N-representability conditions beyond T1 and T2: 5 electrons in 7 orbitals of MgN at 3.60 Å

MgN, with its nuclei 3.60 Å apart along z. We keep 5 electrons in 7 localized ROHF/cc-pVDZ orbitals of the doublet, and freeze the other 14. Filled in the mean field: 1 = s(Mg), 2 = px(N). Half filled: 3 = py(N). Empty: 4 = pz(N), 5 = py(Mg), 6 = px(Mg), 7 = pz(Mg).

H = Σ h_pq E_pq + ½ Σ (pq|rs)(E_pq E_rs − δ_qr E_ps), where E_pq = a_p†a_q + b_p†b_q, and a and b annihilate up and down electrons. Our bounds are for this finite model, defined by these rounded integrals, with h_pq = h_qp, (pq|rs) = (qp|rs) = (rs|pq) and all others zero. All energies are in millihartree.
h11 = −991, h22 = −2026, h33 = −2047, h44 = −2059, h55 = −789, h66 = −790, h77 = −852, h14 = 139, h17 = −117, h26 = 36, h35 = 25, h47 = 13
(11|11) = 278, (11|22) = 151, (11|33) = 152, (11|44) = 159, (11|55) = 253, (11|66) = 253, (11|77) = 256, (22|22) = 680, (22|33) = 622, (22|44) = 629, (22|55) = 135, (22|66) = 136, (22|77) = 158, (33|33) = 703, (33|44) = 640, (33|55) = 136, (33|66) = 136, (33|77) = 158, (44|44) = 720, (44|55) = 140, (44|66) = 140, (44|77) = 164, (55|55) = 255, (55|66) = 226, (55|77) = 227, (66|66) = 255, (66|77) = 227, (77|77) = 257
(12|12) = 1, (13|13) = 1, (14|14) = 9, (15|15) = 55, (16|16) = 55, (17|17) = 57, (23|23) = 35, (24|24) = 35, (26|26) = 1, (27|27) = 1, (34|34) = 36, (35|35) = 1, (37|37) = 1, (45|45) = 1, (46|46) = 1, (47|47) = 2, (56|56) = 15, (57|57) = 15, (67|67) = 15
(11|14) = 15, (11|17) = 3, (11|26) = 2, (11|35) = 1, (11|47) = 1, (22|14) = −53, (22|17) = 38, (22|26) = −21, (22|35) = −14, (22|47) = 9, (33|14) = −54, (33|17) = 38, (33|26) = −19, (33|35) = −17, (33|47) = 9, (44|14) = −62, (44|17) = 40, (44|26) = −19, (44|35) = −14, (44|47) = 10, (55|14) = 15, (55|17) = 1, (55|26) = 2, (55|35) = 2, (55|47) = 1, (66|14) = 15, (66|17) = 1, (66|26) = 2, (66|35) = 1, (66|47) = 1, (77|14) = 11, (77|17) = −1, (77|26) = 2, (77|35) = 1, (77|47) = −1
(12|16) = 2, (12|24) = −4, (12|67) = 1, (13|15) = 1, (13|34) = −4, (13|57) = 1, (14|17) = −4, (14|26) = 2, (14|35) = 2, (14|47) = −1, (15|34) = −1, (15|37) = 1, (15|45) = 8, (16|24) = −1, (16|27) = 1, (16|46) = 8, (17|47) = 4, (23|25) = −1, (23|36) = −1, (24|46) = −2, (24|67) = −1, (26|35) = 1, (27|67) = 1, (34|45) = −1, (34|57) = −1, (37|57) = 1

We want a narrow window on the energy E of the lowest doublet. What should we reach for if even the three-index conditions T1 and T2 aren't enough? The variational 2-RDM (two-electron reduced density matrix) lower bound, or bootstrap, is a semidefinite program. Its unknowns are the one- and two-body moments (expectation values), and it minimizes ⟨H⟩ under conditions that the true state meets. The moments that it finds, the minimizer, need not be those of any state. They can be taken real, and averaged over spin rotations and the changes of orbitals' signs that leave H unchanged. For an open shell, averaging over rotations makes the program smaller but the bound weaker. We start with the sum rules ⟨N⟩ = 5, ⟨E_pq N⟩ = 5⟨E_pq⟩ and ⟨S²⟩ = ¾, and with ⟨O†O⟩ ≥ 0 for every O that removes two electrons (the P condition), adds two (Q) or moves one (G). Once we have added the three-index conditions, we set a target for the gap. At each step we try several further conditions, and keep the cheapest that meets the target, or else the cheapest that gains at least nine tenths as much as the best.

For orbital 1, say, n1 = E11, m1 = 2 − n1, S1 is its spin, and z1 and s1 project on zero and single occupation. A configuration lists the number of electrons in each orbital. The upper bound comes from a trial state, here the lowest doublet eigenvector, at −5077.059. Its main configurations, with their weights rounded down, are 1111001 71.7%, 2111000 19.3%, 2110001 4.3%, 1112000 2.2%, 1110002 0.65%, 0111002 0.53%. Numbers are computed in floating point unless they are called proved. Proved bounds are rounded outwards. Unproved energies and gains can be off by 1 in their last digit, as we round them so that they add up. Working uses the printed numbers, an expectation value given without working uses the unrounded moments, and a 0 may be a small number rounded.

P, Q and G give −5123.120, which leaves a gap of 46.061. We show a few of the moments, rounded, in units of 10⁻³. We mostly pick ones that differ a lot from the trial state's, or that a test below depends on.
moment | meaning | trial state | minimizer
m1 | holes in s(Mg) | 778 | 603
n7 | electrons in pz(Mg) | 786 | 192
z1 | s(Mg) empty | 15 | 34
S2·S7 | spin correlation of px(N) and pz(Mg) | −310 | −47
S4·S7 | spin correlation of pz(N) and pz(Mg) | −323 | −93
E51² | a pair from s(Mg) to py(Mg) | −61 | −157
E71² | a pair from s(Mg) to pz(Mg) | −64 | −183
Against the trial state, the minimizer changes the terms of H that move no electrons by −38.88. Among the others, it saves most on moving a pair from s(Mg) to pz(Mg) (−6.76), then a pair from s(Mg) to py(Mg) (−5.31), then a pair from s(Mg) to px(Mg) (−5.13).

Erdahl's T1 condition is ⟨O†O + OO†⟩ ≥ 0 for any sum O of products of three annihilators. The three-body terms cancel. T2 is like T1, but for products of a creator followed by two annihilators. The negative eigenvalues of the whole T1 matrix, over spin orbitals, add up to −1043 in those units, with most weight on products of the orbitals 134 (8%), 146 (7%), 144 (6%) and 347 (5%). Those of T2 add up to −4975, led by 1†14 (5%), 1†12 (5%), 1†13 (5%) and 6†36 (2%).

To find the numbered tests, we scan thousands of simple inequalities at the minimizer, and pick a few that it breaks, favouring short ones with a large estimated gain.

(1) The spin of s(Mg) can't pair fully with px(N), py(N) and pz(N) at once. They have spin j ≤ 3/2, and its product with a spin ½ is at least −(j + 1)/2. So S1·(S2 + S3 + S4) ≥ −(5/4) s1.
⟨(5/4) s1 + S1·S2 + S1·S3 + S1·S4⟩ = (5/4)(535) + (−331) + (−298) + (−334) ≈ −294, which is impossible. The trial state gives 8.8.

(2) Let T = S2 + S3 + S4, the spin of px(N), py(N) and pz(N), and R = S − T. They must couple to spin ½, so T·S = ½(S² + T² − R²) is 0 if T² = 0, and otherwise has these ranges: T² = ¾, −¼ to ¾; T² = 2, −½ to 1; T² = 15/4, −¾ to 5/4. So 3 + T² − 5 T·S ≥ 0.
⟨T²⟩ = ⟨¾ s2 + ¾ s3 + ¾ s4 + 2 S2·S3 + 2 S2·S4 + 2 S3·S4⟩ = ¾(970) + ¾(978) + ¾(932) + 2(241) + 2(202) + 2(210) = 3466
⟨T·R⟩ = ⟨S1·S2 + S2·S5 + S2·S6 + S2·S7 + S1·S3 + S3·S5 + S3·S6 + S3·S7 + S1·S4 + S4·S5 + S4·S6 + S4·S7⟩ = −331 + (−70) + (−173) + (−47) + (−298) + (−30) + (−194) + (−110) + (−334) + (−64) + (−125) + (−93) = −1869
With T·S = T² + T·R, ⟨3 + T² − 5 T·S⟩ = ⟨3 − 4 T² − 5 T·R⟩ = 3000 − 4(3466) − 5(−1869) = −1519, which is impossible. The trial state gives 368.

T2′ extends T2 by letting each of its two squares add its own single annihilators, on any of the same orbitals, to O.
Adding all of T1, which costs 6958, leaves 42.996. Adding all of T2′ as well, which costs 74781, leaves 9.749.

Step 1. Together they give −5086.808, which leaves a gap of 9.749. We set a target of 0.4. The unit is now 10⁻⁴.
moment | meaning | trial state | minimizer
m1 | holes in s(Mg) | 7780 | 5174
n7 | electrons in pz(Mg) | 7860 | 2461
S1·S7 | spin correlation of s(Mg) and pz(Mg) | 1794 | 468
S2·S7 | spin correlation of px(N) and pz(Mg) | −3099 | −832
E71² | a pair from s(Mg) to pz(Mg) | −642 | −1800
Against the trial state, the minimizer changes the terms of H that move no electrons by +0.65. Among the others, it saves most on moving a pair from s(Mg) to pz(Mg) (−6.60), then a pair from s(Mg) to py(Mg) (−6.23), then a pair from px(N) to py(N) (−6.18).

(3) Let T = S1 + S5, the spin of s(Mg) and py(Mg), and R = S − T. They must couple to spin ½, so T·S = ½(S² + T² − R²) is 0 if T² = 0, and otherwise has these ranges: T² = ¾, −¼ to ¾; T² = 2, −½ to 1. So T² + 3 T·S ≥ 0.
⟨T²⟩ = ⟨¾ s1 + ¾ s5 + 2 S1·S5⟩ = ¾(4452) + ¾(761) + 2(179) ≈ 4268
⟨T·R⟩ = ⟨S1·S2 + S1·S3 + S1·S4 + S1·S6 + S1·S7 + S2·S5 + S3·S5 + S4·S5 + S5·S6 + S5·S7⟩ = −1773 + (−2168) + (−2219) + 326 + 468 + (−393) + (−430) + (−296) + 0 + 7 = −6478
With T·S = T² + T·R, ⟨T² + 3 T·S⟩ = ⟨4 T² + 3 T·R⟩ = 4(4268) + 3(−6478) = −2362, which is impossible. The trial state gives 36.

(4) While s(Mg) holds one electron, the other orbitals have spin 0 or 1, to make ½ in all. Then S1·S = ½(S² + S1² − (S − S1)²) is ¾ or −¼. So S1·S ≥ −¼ s1.
⟨S1·S⟩ = ⟨¾ s1 + S1·S2 + S1·S3 + S1·S4 + S1·S5 + S1·S6 + S1·S7⟩ = ¾(4452) + (−1773) + (−2168) + (−2219) + 179 + 326 + 468 = −1848
⟨¼ s1 + S1·S⟩ = ¼(4452) + (−1848) = −735, which is impossible. The trial state gives 9.5.

We can ask that a few orbitals have a positive reduced density matrix, with only the electron numbers and spins that the other orbitals can complete. Its higher moments are new unknowns, shared with any other condition on those orbitals. Three-positivity is ⟨O†O⟩ ≥ 0 for every O with terms of degree one and three, with the three-body moments as new unknowns.
A condition's cost is its number of Lagrange multipliers: one for an equation or inequality, and r(r + 1)/2 for each spin block with r rows, which makes 3724 for P, Q and G. Its least eigenvalue is that of its matrix at the current minimizer, in the moments' units, with a row for each distinct product of operators. Its gain is the rise in the bound when we add it and solve again. A density matrix has a row for each allowed state. Higher moments are chosen to make the least eigenvalue as large as possible, even where kept conditions share them.
To search for good orbitals for a type and size of condition, we find its least eigenvalue on up to 20 sets, and try those where it is lowest. Other candidates may just take the orbitals of a numbered test.
condition | cost | least eigenvalue | gain
(4) alone | 1 | – | 3.706
(3) for every choice of orbitals | 21 | – | 5.145
density matrix of {2,3,6} | 104 | −4.9 | 0.075
density matrix of {1,2,3,4} | 847 | −5.8 | 4.888
density matrix of {2,3,4,6} | 847 | −3.2 | 0.376
density matrix of {2,3,5,6} | 847 | −2.4 | 0.214
three-positivity on {2,3,6,7} | 5732 | −20 | 0.029
three-positivity on {1,2,3,4,6} | 21330 | −93 | 1.111
three-positivity on {2,3,4,6,7} | 21330 | −71 | 0.487
We keep (3) for every choice of orbitals, and the gap falls to 4.604.

Step 2.
moment | meaning | trial state | minimizer
m1 | holes in s(Mg) | 7780 | 7203
n7 | electrons in pz(Mg) | 7860 | 3347
S1·S7 | spin correlation of s(Mg) and pz(Mg) | 1794 | 700
S3·S7 | spin correlation of py(N) and pz(Mg) | −3073 | −1079
E71² | a pair from s(Mg) to pz(Mg) | −642 | −1018

(5) While pz(Mg) holds one electron, the other orbitals have spin 0 or 1, to make ½ in all. Then S7·S = ½(S² + S7² − (S − S7)²) is ¾ or −¼. So S7·S ≥ −¼ s7.
⟨S7·S⟩ = ⟨¾ s7 + S1·S7 + S2·S7 + S3·S7 + S4·S7 + S5·S7 + S6·S7⟩ = ¾(3089) + 700 + (−1184) + (−1079) + (−1538) + 4 + 5 ≈ −775
⟨¼ s7 + S7·S⟩ = ¼(3089) + (−775) = −2.75, which is impossible. The trial state gives 17.5. Mixing in 2.75/20.25 ≈ 14% of the trial state would repair it, so alone it can close at most that much of the gap.

(6) The spin of s(Mg) can't pair fully with px(N), py(N) and pz(N) at once. They have spin j ≤ 3/2. So S1·(S2 + S3 + S4) ≥ −(5/4) s1.
⟨(5/4) s1 + S1·S2 + S1·S3 + S1·S4⟩ = (5/4)(6905) + (−2881) + (−3021) + (−2851) ≈ −122, which is impossible. The trial state gives 88.

The Brillouin conditions are ⟨[H, E_pq]⟩ = 0, which holds in any eigenstate.
condition | cost | least eigenvalue | gain
(5) alone | 1 | – | 0.017
Brillouin conditions | 21 | – | 0.039
density matrix of {1,4,7} | 104 | −2.5 | 0.111
density matrix of {1,2,3,4} | 847 | −2.0 | 1.701
density matrix of {1,2,4,6} | 847 | −1.0 | 0.057
density matrix of {2,3,4,5} | 847 | −1.1 | 0.052
density matrix of {2,3,4,7} | 847 | −1.2 | 0.594
three-positivity on {1,2,3,4} | 5732 | −26 | 0.064
three-positivity on {1,2,3,4,5} | 21330 | −38 | 0.179
three-positivity on {2,3,4,5,7} | 21330 | −41 | 0.277
We keep the density matrix of {1,2,3,4}, and the gap falls to 2.903.

Step 3.
moment | meaning | trial state | minimizer
n6 | electrons in px(Mg) | 92 | 1617
n7 | electrons in pz(Mg) | 7860 | 5124
S2·S6 | spin correlation of px(N) and px(Mg) | 0 | −898
E62 | an electron from px(N) to px(Mg) | −17 | 638
E61² | a pair from s(Mg) to px(Mg) | −609 | −800

condition | cost | least eigenvalue | gain
density matrix of {1,6,7} | 104 | −0.76 | 0.023
density matrix of {1,4,5,7} | 847 | −0.89 | 0.352
density matrix of {1,4,6,7} | 847 | −0.89 | 0.369
density matrix of {2,3,4,6} | 847 | −1.1 | 0.133
density matrix of {2,3,4,7} | 847 | −1.3 | 0.531
three-positivity on {1,2,4,6} | 5732 | −17 | 0.075
three-positivity on {1,2,3,4,7} | 21330 | −41 | 0.841
three-positivity on {2,3,4,6,7} | 21330 | −44 | 0.433
We keep three-positivity on {1,2,3,4,7}, and the gap falls to 2.062.

Step 4.
moment | meaning | trial state | minimizer
n6 | electrons in px(Mg) | 92 | 1876
n7 | electrons in pz(Mg) | 7860 | 4933
S2·S6 | spin correlation of px(N) and px(Mg) | 0 | −977
E62 | an electron from px(N) to px(Mg) | −17 | 707
E71² | a pair from s(Mg) to pz(Mg) | −642 | −875
Against the trial state, the minimizer changes the terms of H that move no electrons by +0.89. Among the others, it saves most on moving an electron from px(N) to px(Mg) (−2.30), then a pair from s(Mg) to pz(Mg) (−1.33), then a pair from s(Mg) to px(Mg) (−1.26).

condition | cost | least eigenvalue | gain
density matrix of {1,2,6} | 104 | −1.9 | 0.051
density matrix of {1,5,6,7} | 847 | −0.80 | 0.164
density matrix of {2,3,4,6} | 847 | −0.65 | 0.199
density matrix of {2,3,4,7} | 847 | −0.33 | 0.287
density matrix of {2,4,6,7} | 847 | −1.0 | 0.135
three-positivity on {1,2,5,6} | 5732 | −14 | 0.036
three-positivity on {1,2,3,4,6} | 21330 | −25 | 0.246
three-positivity on {2,3,4,5,7} | 21330 | −29 | 0.122
The last addition has raised the gain of the density matrix of {2,3,4,6} from 0.133 to 0.199. We keep the density matrix of {2,3,4,7}, and the gap falls to 1.775.

We stop here, at our limit of four steps.

These four additions cost 23045, and fall short of the target. Leaving out each addition in turn would lose 1.991, 1.404, 0.597 and 0.287. With our additions but without T2′, the gap would be 3.454.

For the member of the multiplet with Sz = S, which S₊ annihilates, instead of the average over rotations, P, Q and G alone would cost 10675 and leave an energy gap of 17.370.

For the conditions that we kept, the Lagrange multipliers write H as a constant plus terms with nonnegative expectation values (a sum-of-squares certificate, too long to print). Rounding them and the trial state, checking in exact arithmetic and rounding the result outwards proves −5078.834 ≤ E ≤ −5077.058.
Evaluating the certificate in the trial state shows where the remaining gap is, rounded so as to add up: 0.141 in P, 0.040 in G, 0.088 in all of T1, 1.010 in all of T2′, 0.054 in (3) for every choice of orbitals, 0.077 in the density matrix of {1,2,3,4}, 0.308 in three-positivity on {1,2,3,4,7} and 0.057 in the density matrix of {2,3,4,7}. The other condition has under 0.001.